Delsarte–Yudin and Cohn–Woo three-point bounds for 13 axes on ℝP⁸ with the Yukawa repulsion exp(−2.5r)/r

N = 13 undirected axes in ℝ⁹ act as classical particles. Two at an angle θ have the distance r = sin θ. The energy E sums exp(−2.5r)/r over all 78 pairs, and E₀ is its minimum.

Bounds are rounded outwards (lower ones down, upper ones up). The percentages that pairs and triples leave or close come from the printed bounds.

Write exp(−2.5r)/r as f(t), with t = cos²θ. The zonal polynomials of ℝP⁸ are P₁ = (9t − 1)/8, P₂ = (143t² − 66t + 3)/80, P₃ = (221t³ − 195t² + 39t − 1)/64, P₄ = (969t⁴ − 1292t³ + 510t² − 60t + 1)/128, … By the addition theorem, each structure factor S_k = 1 + (2/13) Σ_pairs P_k(t) is a sum of squares. For h = Σ c_k P_k,
E = 84.5 c₀ − 6.5 h(1) + Σ_pairs (f − h) + 6.5 Σ_(k≥1) c_k S_k,
so E₀ ≥ 84.5 c₀ − 6.5 h(1) if h ≤ f and c₁, c₂, … ≥ 0.

Where should h touch f? The uniform moments are ⟨t^j⟩ = 1/9, 1/33, … If S₁ to S_m vanished, a particle's 12 partners would have Σ t^j = 13⟨t^j⟩ − 1 = 4/9, −20/33, … up to j = m. Rule m, the Gauss or Radau quadrature for these sums, puts w partners at each root t of a polynomial. As f's derivatives are nonnegative, its Hermite interpolant there is an h ≤ f. Each has c_k ≥ 0, and proves E₀ ≥ 6.5 Σ w f. The last column is the rule's own 1 + Σ w P_(m+1)(t), which no real configuration can make negative. All entries are calculated from the unrounded t and w.
m | polynomial | t (w) | f(t) | lower bound | S_(m+1)
1 | 27t − 1 | 1/27 (12) | 0.08765 | 6.83674 | 1.1
At m = 2, the rule has a root outside (0, 1). Rule 1 has S₃ = 1.0, S₄ = 0.95, S₅ = 1.0, S₆ = 0.97, S₇ = 1.0, and nothing negative up to k = 12, so by duality those degrees add nothing.

The tangent at t = 0.04 is, to 7 decimals,
h = 0.088118 + 0.1583136(t − 0.04)
= 0.0817854 + 0.1583136t
= 0.0993758 + 0.1407232 P₁.
Here f − h = (t − 0.04)² f⁽²⁾(ξ)/2 ≥ 0, h(1) = 0.240099 and E₀ ≥ 6.8366.

Rule 1 needs equiangular axes with Σ_z (x·z)(z·y) = (13/9) x·y. Among the 11 triangles on a pair, positive minus negative products of cosines would number (−5/9)/√t = −2.8868, so 4.0566 would be positive, which isn't an integer. About one particle, each of its partners would see others at azimuthal cosines 0.161 (×4.057), −0.238 (×6.943), so (from the unrounded values) their structure factors on S⁷ would start 0, 0, 1.32, 1.1, 0.9, 1.07.

For three distinct particles x, y, z let u = x·y, v = x·z, p = y·z − uv and q = (1 − u²)(1 − v²). The zonal polynomials of the azimuths about x become Q₀ = 1, Q₁ = p, Q₂ = (8p² − q)/7, Q₃ = (10p³ − 3pq)/7, Q₄ = (40p⁴ − 20p²q + q²)/21, Q₅ = (56p⁵ − 40p³q + 5pq²)/21, … Averaged over triples, for i, j of the parity of k, M_k[i, j] = 11⟨u^i v^j Q_k⟩ + ⟨u^(i+j) (1 − u²)^k⟩ is positive semidefinite, by the same addition theorem, and the Gram determinant requires q ≥ p². A semidefinite program adds this up to total degree D, and interval arithmetic verifies its bound (D = 20 lost precision and is left out).
D | moments | nearest shells t (w) with w > 0.06, uncertified | lower bound | seconds
8 | 14 | 0.04 (12) | no gain | 0.1
12 | 33 | 0.04 (12) | no gain | 0.3
16 | 63 | 0.04 (12) | no gain | 0.7

The best of 1000 numerical descents has, numerically, 7 kinds of site, with t from 0.003 to 0.080. Its verified energy gives 6.83674 ≤ E₀ ≤ 6.84585. Random positions average 8.399, so the correlation energy (the amount that the upper bound saves) is 1.553. Pairs alone leave 0.59% of the correlation energy. Triples close 0% of that at D = 8, 0% at D = 12 and 0% at D = 16, leaving 0.59%.